Two-electron density-matrix bounds for H₂NS with N–S at 2 Å, (11e, 9o)

The model geometry is planar C2v, with these bond lengths in Å: N–S 1.64; each N–H 1.02. Angle: H1–N–H2 116°. From there N–S is set to 2 Å, the pieces moving rigidly. H is the Coulomb Hamiltonian of 11 electrons in the 9 natural orbitals of a ²B₁ CASSCF/cc-pVDZ solution, with 7 inner orbitals (5 a₁, 1 b₁, 1 b₂) kept full. This finite model is defined by its integrals in double precision, and its lower bounds say nothing about the continuum.

Orbitals (C2v labels; main atomic weights):
1 (b₂): S 3p
2 (a₁): σ(N–H); N 2s 59%, H 1s 32%
3 (b₂): σ(N–H); N 2p 60%, H 1s 38%
4 (b₁): π(N–S); N 2p 63%, S 3p 36%
5 (a₁): σ(N–S); N 2p 51%, S 3p 37%
6 (b₁): π*(N–S); S 3p 64%, N 2p 36%
7 (a₁): σ*(N–S); S 3p 59%, N 2p 26%
8 (b₂): σ*(N–H); H 1s 59%, N 2p 35%
9 (a₁): σ*(N–H); H 1s 59%, N 2s 22%

The determinant Φ with occupations |222221000⟩ and unpaired spins up lies at −453.0475 hartree. E is H's lowest doublet eigenvalue, in millihartree (mEh) from there, and −E will be called the correlation energy. How closely does each positivity condition bound E, and what does it forbid?

Energy bounds are rounded outwards (lower ones down, upper ones up). The gaps and percentages that follow come from the printed numbers, and are rounded down where marked ≥.

⟨H⟩ is linear in the one- and two-electron density matrices (the moments), so its minimum under conditions that every state obeys is a lower bound, here certified in interval arithmetic. The minimizing moments are called the optimum. With annihilators a, occupations n = a†a and their total N, ⟨B†B⟩ ≥ 0 for any linear combination B of monomials aa (D), a†a† (Q) or a†a (G). For aaa (T1) or a†aa (T2), the three-electron terms cancel in ⟨B†B + BB†⟩ ≥ 0. With S_z = S = 1/2, the sum rules are ⟨X(N↑ − 6)⟩ = ⟨X(N↓ − 5)⟩ = ⟨XS₊⟩ = 0 for X = 1 or a†a. They fix 15 ↑↑, 30 ↑↓ and 10 ↓↓ electron pairs, and 3, 12 and 6 hole pairs. The 1,367 distinct moments fill blocks of these sizes.
operators | A₁ | A₂ | B₁ | B₂
D, Q, ΔS_z = 0 | 29 | 12 | 16 | 24
D, Q, ΔS_z = ±1 | 10 | 6 | 8 | 12
G, ΔS_z = 0 | 58 | 24 | 32 | 48
G, ΔS_z = ±1 | 29 | 12 | 16 | 24
T1, ΔS_z = ±1/2 | 92 | 72 | 70 | 90
T1, ΔS_z = ±3/2 | 20 | 24 | 18 | 22
T2, ΔS_z = ±1/2 | 312 | 216 | 228 | 297
T2, ΔS_z = ±3/2 | 92 | 72 | 70 | 90

H couples Φ by V = 163 mEh to a function with occupations |222112100⟩ that lies Δ = 718 above it, so those two alone reach about Δ/2 − √(V² + Δ²/4) = −35. Full CI (1,496 ²B₁ functions) gives a state Ψ with the leading weights |222221000⟩ 0.925, |222112100⟩ 0.030, |222201200⟩ 0.015, |211221011⟩ 0.0052, |220221020⟩ 0.0042, |221211110⟩ 0.0025 and occupations 1.998, 1.984, 1.975, 1.962, 1.928, 1.035, 0.075, 0.023, 0.021. Ψ proves E ≤ −109.645 and is numerically exact, so a lower bound's gap to that is its own slack. Among cheaper upper bounds, CISD (118 functions) gives −102.8, CISDT (458 functions) gives −104.3 and CISDTQ (995 functions) gives −109.492, with excitations counted by orbital occupations.

In the ladder, Pauli caps each spin orbital at one electron. An eigenvalue is the least value of a condition's mean square over B with coefficients of norm 1, and the last column has those below −10⁻⁵ of the next two conditions, at each optimum.
conditions | E ≥ | gap | gap over −E | seconds | eigenvalues
D | −9275 | 9165.355 | 8359% | 2.6 | Q −4.5, G −25
D+Pauli | −7101 | 6991.355 | 6376% | 2.8 | Q −1.0, G −8.4
DQ | −748 | 638.355 | 582% | 1.8 | G −1.3, T1 −0.42
DG | −141.8 | 32.155 | 29% | 2.2 | Q −0.071, T1 −0.066
DQG | −126.51 | 16.865 | 15% | 3.9 | T1 −0.0092, T2 −0.014
DQG+T1 | −116.34 | 6.695 | 6.1% | 4.9 | T2 −0.0045
DQG+T2 | −110.335 | 0.690 | 0.63% | 37 | –
DQG+T1+T2 | −110.335 | 0.690 | 0.63% | 37 | –

D alone lets orbital 1 [S 3p] hold 5.45 electrons, and Pauli closes 24% of the D gap.

The D+Pauli optimum violates Q, for example on orbital 1 [S 3p]. For B = a†₁↑a†₁↓, B†B = (1−n₁↑)(1−n₁↓) = 1 − n₁↑ − n₁↓ + n₁↑n₁↓ has the mean 0.001 in Ψ, but −0.996 in that optimum. In all, Q closes 91% of the D+Pauli gap. Imposing this inequality alone gives E ≥ −6862, or 3.8% of the gain from Q.

The DQ optimum violates G, for example on orbitals 7 [σ*(N–S)] and 9 [σ*(N–H)]. For B = a†₇↑a₉↓, B†B = (1−n₇↑)n₉↓ = n₉↓ − n₇↑n₉↓ has the mean 0.009 in Ψ, but −0.303 in that optimum. In all, G closes 97% of the DQ gap. Imposing this inequality alone gives E ≥ −743, or 0.8% of the gain from G. All of G on these 2 orbitals gives E ≥ −738, or 1.6% of that gain.

The DG optimum violates Q, for example on orbitals 5 [σ(N–S)] and 7 [σ*(N–S)]. For B = a†₅↑a†₇↑, B†B = (1−n₅↑)(1−n₇↑) = 1 − n₅↑ − n₇↑ + n₅↑n₇↑ has the mean 0.002 in Ψ, but −0.022 in that optimum. In all, Q closes 48% of the DG gap. Imposing this inequality alone gives E ≥ −139.1, or 18% of the gain from Q. All of Q on these 2 orbitals gives E ≥ −137.3, or 29% of that gain.

The DQG optimum violates T1, for example on orbitals 3 [σ(N–H)] and 8, 9 [σ*(N–H)]. Take B₁ = a₉↓a₉↑a₈↑ and B₂ = a₈↑a₃↓a₃↑ (braces are anticommutators).
rounded mean of | Ψ | DQG
{B₁†, B₁} = n₈↑n₉↑n₉↓ + (1−n₈↑)(1−n₉↑)(1−n₉↓) = 1 − n₈↑ − n₉↑ − n₉↓ + n₈↑n₉↑ + n₈↑n₉↓ + n₉↑n₉↓ | 0.9766 | 0.9829
{B₂†, B₂} = n₃↑n₃↓n₈↑ + (1−n₃↑)(1−n₃↓)(1−n₈↑) | 0.0025 | 0.0001
{B₁†, B₂} = [n₈↑ + (1−n₈↑)]a†₉↑a†₉↓a₃↓a₃↑ = a†₉↑a†₉↓a₃↓a₃↑ | −0.0391 | −0.0548
In the last column the cross term's size exceeds the Cauchy–Schwarz limit √(0.9829×0.0001) = 0.0099. For B = B₁ + 12B₂, ⟨B†B + BB†⟩ = 0.9829 + 144×0.0001 − 24×0.0548 = −0.3179, against 0.3982 in Ψ. In all, T1 closes 60% of the DQG gap. Imposing this 2×2 block alone gives E ≥ −126.34, or 1.7% of the gain from T1. All of T1 on these 3 orbitals gives E ≥ −126.33, or 1.8% of that gain.

The DQG optimum violates T2, for example on orbitals 3 [σ(N–H)], 6 [π*(N–S)] and 9 [σ*(N–H)]. For B = a†₆↓a₉↑a₃↓, {B†, B} = n₃↓(1−n₆↓)n₉↑ + (1−n₃↓)n₆↓(1−n₉↑) = n₆↓ − n₃↓n₆↓ + n₃↓n₉↑ − n₆↓n₉↑ has the mean 0.006 in Ψ, but −0.003 in that optimum. In all, T2 closes 96% of the DQG gap. Imposing this inequality alone gains next to nothing. All of T2 on these 3 orbitals gives E ≥ −126.48, or 0.2% of the gain from T2.

The DQG+T1 optimum violates T2, for example on orbitals 1 [S 3p], 4 [π(N–S)], 6 [π*(N–S)] and 7 [σ*(N–S)]. Take B₁ = a†₇↑a₇↓a₁↓, B₂ = a†₄↑a₆↓a₁↓ and B₃ = a†₄↑a₄↓a₁↓.
rounded mean of | Ψ | DQG+T1
{B₁†, B₁} = n₁↓(1−n₇↑)n₇↓ + (1−n₁↓)n₇↑(1−n₇↓) = n₇↑ − n₁↓n₇↑ + n₁↓n₇↓ − n₇↑n₇↓ | 0.01407 | 0.01545
{B₂†, B₂} = n₁↓(1−n₄↑)n₆↓ + (1−n₁↓)n₄↑(1−n₆↓) | 0.00211 | 0.00337
{B₃†, B₃} = n₁↓(1−n₄↑)n₄↓ + (1−n₁↓)n₄↑(1−n₄↓) | 0.00154 | 0.00136
{B₁†, B₂} = [n₁↓ + (1−n₁↓)]a†₄↑a†₇↓a₇↑a₆↓ = a†₄↑a†₇↓a₇↑a₆↓ | 0.00028 | 0.00012
{B₁†, B₃} = [n₁↓ + (1−n₁↓)]a†₄↑a†₇↓a₇↑a₄↓ = a†₄↑a†₇↓a₇↑a₄↓ | 0.00320 | 0.00417
{B₂†, B₃} = [n₁↓(1−n₄↑) − (1−n₁↓)n₄↑]a†₆↓a₄↓ = (n₁↓ − n₄↑)a†₆↓a₄↓ | −0.00028 | −0.00175
For B = B₁ − B₂ − 3B₃, the last column gives ⟨B†B + BB†⟩ = 0.01545 + 0.00337 + 9×0.00136 − 2×0.00012 − 6×0.00417 − 6×0.00175 = −0.00470, against 0.00860 in Ψ. In all, T2 closes 90% of the DQG+T1 gap. Imposing this 3×3 block alone gains next to nothing. All of T2 on these 4 orbitals gives E ≥ −116.32, or 0.3% of the gain from T2.

The optima's moments, here and above, are uncertified. In this selection, n with no arrow counts both spins, and S is an orbital's spin.
rounded mean of | Ψ | DQG+T1+T2 | DQG+T1 | DQG | DQ
n₁ | 1.998 | 1.998 | 1.989 | 1.990 | 1.381
n₂ | 1.984 | 1.983 | 1.983 | 1.978 | 1.797
n₃ | 1.975 | 1.974 | 1.972 | 1.969 | 1.680
n₄ | 1.962 | 1.961 | 1.954 | 1.948 | 1.519
n₅ | 1.928 | 1.927 | 1.921 | 1.919 | 1.759
n₆ | 1.035 | 1.035 | 1.044 | 1.046 | 1.268
n₇ | 0.075 | 0.076 | 0.087 | 0.094 | 0.812
n₈ | 0.023 | 0.023 | 0.025 | 0.028 | 0.400
n₉ | 0.021 | 0.021 | 0.024 | 0.027 | 0.385
a†₇↑a†₇↓a₅↓a₅↑ | −0.121 | −0.123 | −0.127 | −0.129 | −0.135
a†₈↑a†₈↓a₃↓a₃↑ | −0.067 | −0.068 | −0.071 | −0.069 | −0.166
a†₉↑a†₉↓a₂↓a₂↑ | −0.043 | −0.043 | −0.045 | −0.048 | −0.112
S₅·S₇ | −0.024 | −0.023 | −0.026 | −0.029 | −0.020
S₄·S₅ | −0.006 | −0.005 | −0.008 | −0.008 | 0.007

So −110.335 ≤ E ≤ −109.645. CISD provably holds at least 102.8/126.51 ≥ 81.2% of the correlation energy by DQG, and 102.8/110.335 ≥ 93.1% by DQG+T1+T2.